Bounds on the magnetization curve of the spin-1/2 Heisenberg antiferromagnet on the simplex-decorated square lattice, J = (1, 1/2, 2/3)

Spins 1/2 sit on the infinite square lattice with every site replaced by a fully connected group of sites, one for each of its bonds. Its 2D cell has four sites (A1 to A4), and A2(0,−1) is A2 shifted by (0,−1) cells. Each cell's eight bonds form three symmetry classes:
class 1, J₁ = 1: A1–A3, A1–A4, A2–A3, A2–A4 (making squares)
class 2, J₂ = 1/2: A1–A2, A3–A4 (making dimers)
class 3, J₃ = 2/3: A1–A2(0,−1), A3–A4(1,0) (making dimers)
H = Σ J Sᵢ·Sⱼ − h Σ Sᶻᵢ counts each bond once, with ħ = 1. Bound the ground-state energy per site e at every h ≥ 0, and the field h* at which all spins become polarized.

Decimal bounds and ranges are rounded outwards (lower ends down, upper ends up). Gaps and the trial energy's size come from the rounded bounds.

Let c₁, c₂, c₃ be the mean of ⟨S·S⟩ over each class, and m that of ⟨Sᶻ⟩. Then e = c₁ + (1/4)c₂ + (1/3)c₃ − hm. A piece with total spin T has Tᶻ ≤ T, so any rising line under its levels, plotted against T, is an operator inequality in Tᶻ. Averaged over the piece's symmetry copies, it holds for these means in any state. S₁, S₂, … are a piece's spins as listed, and a sum of spins shares its letter with its quantum number.

The bond A1–A3 has levels −3/4, 1/4 at T = 0, 1, so c₁ ≥ max[−3/4, 2m − 3/4].
The bond A1–A2 likewise gives c₂ ≥ max[−3/4, 2m − 3/4].
The bond A1–A2(0,−1) likewise gives c₃ ≥ max[−3/4, 2m − 3/4].
(a) On the triangle {A1, A2, A4}, T = S₁+S₂+S₃ gives S₁·S₂ + S₁·S₃ + S₂·S₃ = (1/2)T(T+1) − 9/8. Its lowest level for each T is −3/4, 3/4 at T = 1/2, 3/2, and Tᶻ averages to 3m. So
  2c₁ + c₂ ≥ max[−3/4, (9/2)m − 3/2].
(b) On the 5-site piece {A1, A2(0,−1), A2, A3, A4}, K = S₃+S₄+S₅, L = S₂+K and T = S₁+L give 3S₁·L + S₃·S₄ + S₃·S₅ + S₄·S₅ = (3/2)T(T+1) − (3/2)L(L+1) + (1/2)K(K+1) − 9/4. Its lowest level for each T is −15/4, −15/4, 15/4 at T = 1/2, 3/2, 5/2, and Tᶻ averages to 5m. So
  8c₁ + 4c₂ + 3c₃ ≥ max[−15/4, (75/2)m − 15].
(c) On the square {A1, A2, A3, A4} (opposite corners first), K = S₁+S₂, L = S₃+S₄ and T = K+L give K·L = (1/2)T(T+1) − (1/2)L(L+1) − (1/2)K(K+1). Its lowest level for each T is −2, −1, 1 at T = 0, 1, 2, and Tᶻ averages to 4m. So
  4c₁ ≥ max[−2, 4m − 2, 8m − 3].

Minimizing e under these, with c₁ ≤ 1/4, c₂ ≤ 1/4, c₃ ≤ 1/4 and |m| ≤ 1/2, gives a broken line:
h | optimal c₁, c₂, c₃ | optimal m | e ≥
0 to 1/9 | −1/2, 1/4, −1/4 | 0 | −25/48
1/9 to 19/24 | −11/28, 1/4, −15/28 | 3/28 | −57/112 − (3/28)h
19/24 to 55/24 | −5/16, −1/32, −3/8 | 3/16 | −57/128 − (3/16)h
55/24 to 67/24 | −1/4, 1/8, −1/4 | 1/4 | −29/96 − (1/4)h
above 67/24 | 1/4, 1/4, 1/4 | 1/2 | 19/48 − (1/2)h
As e is concave in h, and its slope is at least −1/2, only the corners need proof, each by a positive combination of the inequalities:
  h = 0: e = (1/4)(−c₂) + (1/18)(2c₁ + c₂) + (1/9)(8c₁ + 4c₂ + 3c₃) ≥ −1/16 − 1/24 − 5/12 = −25/48
  h = 1/9: e = (7/36)(−c₂) + (1/9)(8c₁ + 4c₂ + 3c₃) + (1/9)(c₁ − m) ≥ −7/144 − 5/12 − 1/18 = −25/48
  h = 19/24: e = (7/48)(c₃ − 2m) + (1/16)(8c₁ + 4c₂ + 3c₃) + (1/2)(c₁ − m) ≥ −7/64 − 15/64 − 1/4 = −19/32
  h = 55/24: e = (1/3)(c₃ − 2m) + (1/8)(4c₁ + 2c₂ − 9m) + (1/2)(c₁ − m) ≥ −1/4 − 3/8 − 1/4 = −7/8
  h = 67/24: e = (1/2)(c₁ − 2m) + (1/3)(c₃ − 2m) + (1/8)(4c₁ + 2c₂ − 9m) ≥ −3/8 − 1/4 − 3/8 = −1

Trial states give upper bounds. In the cone state the spins have azimuth 0° at A1, 0° at A2, 180° at A3, 180° at A4, advancing by 180° and 180° per cell along the axes, and one polar angle θ. So e ≤ −(13/48) sin²θ + (19/48) cos²θ − (1/2)h cos θ, which is least at cos θ = (3/8)h, up to 1.
State 1 has all spins up: c₁ = 1/4, c₂ = 1/4, c₃ = 1/4 and m = 1/2, so e ≤ 19/48 − (1/2)h.

The pieces are added one at a time below. Gaps are relative to 0.270, the size of the trial energy at h = 0. The last column is what the inequalities allow once e is at most the trial energy, before that is rounded.
h | e ≥ from bonds | with (a) | with (b) | with (c) | e ≤ | gap | m over its saturated value
0 | −1.188 | −0.688 | −0.521 | −0.521 | −0.270 (cone) | 93% | ≤ 0.53
0.5 | −1.188 | −0.688 | −0.593 | −0.563 | −0.294 (cone) | 99.6% | ≤ 0.62
1 | −1.188 | −0.730 | −0.673 | −0.633 | −0.364 (cone) | 99.6% | ≤ 0.71
1.5 | −1.188 | −0.792 | −0.758 | −0.727 | −0.481 (cone) | 91% | ≤ 0.81
2 | −1.188 | −0.869 | −0.852 | −0.821 | −0.645 (cone) | 65% | 0.13 to 0.90
2.5 | −1.188 | −0.952 | −0.946 | −0.928 | −0.856 (cone) | 27% | 0.30 to 0.99

Above h = 67/24 the lower bound equals the polarized state's energy, so h* ≤ 67/24. The cone is lower than that state up to h = 8/3. So 2.666 ≤ h* ≤ 2.792.